When do the charges 4 and −5 bind the state (0,1,1)?

An electron in ℝ³ has H = −½Δ − 4/r_A + 5/r_B in atomic units, with A and B fixed R apart. In ξ = (r_A+r_B)/R and η = (r_B−r_A)/R, that state has axial angular momentum m = 1, no node in ξ and one node in η. We enclose the critical distance R* beyond which its energy E is negative.

Bounds are rounded outwards (lower ones down, upper ones up). Gaps and percentages come from the printed bounds, and the last table's shares are rounded down.

Far apart it is A's n = 3 parabolic state with n₁ = 0 and n₂ = 1, and E ≈ −8/9 + 5/R + 45/(8R²), whose first two terms cancel at R = 5.625. By scaling, a level once bound stays so as R grows. At zero energy, 2r_Ar_B·H splits into X = −∂(ξ²−1)∂ + 1/(ξ²−1) + Rξ and Y = −∂(1−η²)∂ + 1/(1−η²) − 9Rη. The state is bound exactly when X's lowest eigenvalue α and Y's second β have α + β < 0.
Put κ² = 2R and x = κ(ξ−1). Expand in Laguerre functions, f = √x e^(−x/2) Σ cₖLₖ⁽¹⁾(x), whose squared norms go as the binomials C(k+1,1). X is the diagonal κ(2k+2) + κ²/2 + ¼, plus D†D with D = x d/dx + ½, minus 0.5κ/(x+2κ). D†D is a sum of squares, Σ ¼C(k+1,1)[k·cₖ₋₁ − (k+2)cₖ₊₁]². The last term is −1/4 plus more squares, since f²x/(x+2κ) is the minimum of (f−d)² + xd²/(2κ) over a second series d with coefficients dₖ. On series Σ (2l+1)uₗPₗ⁽¹⁾(η) of associated Legendre functions, Y has the form Σ C(l+1,2)[(2l+1)(l²+l−9R)uₗ² + 9R(l+2)(uₗ−uₗ₊₁)²]. Dropping squares lowers every eigenvalue, setting coefficients to zero raises it, and the negative pivots of Gaussian elimination count a form's negative eigenvalues. Forms are shown rounded, but their pivots come from the exact ones.

Take κ = 3.3, so R = 5.445, and drop the squares that reach k ≥ 3 or l ≥ 10. X − 12 leaves a tail ≥ 19.8 and
0.045c₀² + 13.29c₁² + 39.74c₂² + 0.25(2c₁)² + 0.5(c₀ − 3c₂)² + 0.25(c₀ − d₀)² + 0.5(c₁ − d₁)² + 0.75(c₂ − d₂)² + 0.07576(d₀ − d₁)² + 0.2273(d₁ − d₂)²,
with the pivots 0.326 (d₀), 0.603 (c₀), 0.780 (d₁), 14.5 (c₁), 0.910 (d₂), 40.5 (c₂), so α ≥ 12. Y + 12 leaves a tail ≥ 72.9 and this matrix:
l | diagonal | to l+1 | pivot
1 | 42 | −147.0 | 42.0
2 | 270 | −588.1 | −245
3 | 1008 | −1470 | 2422
4 | 2880 | −2940 | 1988
5 | 6930 | −5146 | 2580
6 | 14742 | −8233 | 4481
7 | 28560 | −12349 | 13433
8 | 51408 | −17642 | 40055
9 | 62953 | – | 55182
With one negative pivot, β ≥ −12, so R* ≥ 5.445.

Take κ = 3.4, so R = 5.78, and zero the coefficients with k ≥ 3 or l ≥ 10. X − 13.2 leaves the form
−0.62c₀² + 12.36c₁² + 38.94c₂² + 0.25(2c₁)² + 0.5(c₀ − 3c₂)² + 0.75(2c₁)² + (3c₂)² + 0.25(c₀ − d₀)² + 0.5(c₁ − d₁)² + 0.75(c₂ − d₂)² + 0.07353(d₀ − d₁)² + 0.2206(d₁ − d₂)² + 0.4412d₂²,
with the pivots 0.324 (d₀), −0.0632 (c₀), 0.829 (d₁), 16.6 (c₁), 1.35 (d₂), 86.5 (c₂), so α < 13.2. Y + 13.2 leaves this matrix:
l | diagonal | to l+1 | pivot
1 | 45.6 | −156.1 | 45.6
2 | 288 | −624.2 | −246
3 | 1058 | −1561 | 2642
4 | 2988 | −3121 | 2066
5 | 7128 | −5462 | 2413
6 | 15070 | −8739 | 2705
7 | 29064 | −13109 | 830
8 | 52142 | −18727 | −154924
9 | 88236 | – | 90500
With 2 negative pivots, β < −13.2, so R* < 5.78.

With R tuned, longer cuts close in on R*:
Laguerre terms | Legendre terms | R* ≥ | R* < | gap/R* | time
2 | 3 | 3.13 | none | – | 5 ms
2 | 5 | 4.36 | 6.82 | 43% | 6 ms
2 | 7 | 5.49 | 5.77 | 4.9% | 6 ms
3 | 9 | 5.7272 | 5.7307 | 0.061% | 7 ms
4 | 11 | 5.7282 | 5.7306 | 0.042% | 9 ms
6 | 11 | 5.730222 | 5.730286 | 0.0011% | 10 ms
9 | 11 | 5.7302752 | 5.7302769 | 3.0×10⁻⁵% | 20 ms
The estimate 5.625 was 1.8% too small.

Past 5.73, separation at E < 0 encloses the energy:
R | E | share of −8/9, at least | large-R series
6.3 | [−0.0594, −0.0593] | 6.6% | 0.0465
7.4 | [−0.167, −0.166] | 18% | −0.110
9.2 | [−0.303, −0.302] | 33% | −0.279
11 | [−0.400, −0.399] | 44% | −0.388
17 | [−0.578, −0.577] | 64% | −0.575
29 | [−0.711, −0.710] | 79% | −0.710